Temple's inequality for a cosh-type well on the line

A particle on the line has H = −d²/dx² + V with V = 2 cosh²x − 4 sech⁴x (ħ²/2m = 1). E₀ is its lowest energy. Enclose E₀ from the mean and variance of H in simple states, with a proved bound on the next level.

Bounds are rounded outwards (lower ones down, upper ones up), and energy variances are rounded up. Gaps and percentages come from the rounded numbers as printed.

The ground state has no node, so work among even states. Put y = sech²x ∈ (0, 1], so that y′ = −2y tanh x, tanh²x = 1 − y and V = 2/y − 4y².

Let E₁ be the next level in this sector. The Pöschl–Teller potential V₀ = −20y has levels eₙ = −(4 − 2n)² for n < 2, and a continuum from 0. Since
  y(V − V₀ − 12) = 2 − 12y + 20y² − 4y³ = (y − 1/3)²(52/3 − 4y) + 2/27 ≥ 0
min–max gives E₁ ≥ −4 + 12 = 8.

If E₁ ≥ ρ, then (H − E₀)(H − ρ) ≥ 0, so a state of mean energy η < ρ and variance σ² gives Temple's bounds η − σ²/(ρ − η) ≤ E₀ ≤ η. Take ρ = 8.

For ψ = φ = sech³x, (H + 9)ψ = (2/y + 12y − 4y²)φ. Averaging over the normalized φ², ⟨yⁿ⁺¹⟩/⟨yⁿ⟩ = 2(n + 3)/(2n + 7), so ⟨1/y²⟩ = 15/8, ⟨1/y⟩ = 5/4, ⟨y⟩ = 6/7, ⟨y²⟩ = 16/21, ⟨y³⟩ = 160/231 and ⟨y⁴⟩ = 640/1001. Then
  (ψ, (H + 9)ψ) = ⟨2/y + 12y − 4y²⟩ = 5/2 + 72/7 − 64/21 = 409/42
  ‖(H + 9)ψ‖² = ⟨4/y² + 48 − 16y + 144y² − 96y³ + 16y⁴⟩ = 15/2 + 48 − 96/7 + 768/7 − 5120/77 + 10240/1001 = 17333/182
so η = −9 + 409/42 = 31/42 and σ² = 17333/182 − (409/42)² < 0.406. Thus E₀ ≥ 31/42 − 0.406/(8 − 31/42) > 0.682.

So 0.682 ≤ E₀ ≤ 0.739, a gap of 2.1% of the zero-point energy (2.72). Numerically (uncertified) E₀ ≈ 0.7238. On the same scale the lower bound misses it by 1.5%, and the upper by 0.56%. Weinstein's η − σ, which is first order in σ, gives only E₀ ≥ 0.100 for this state.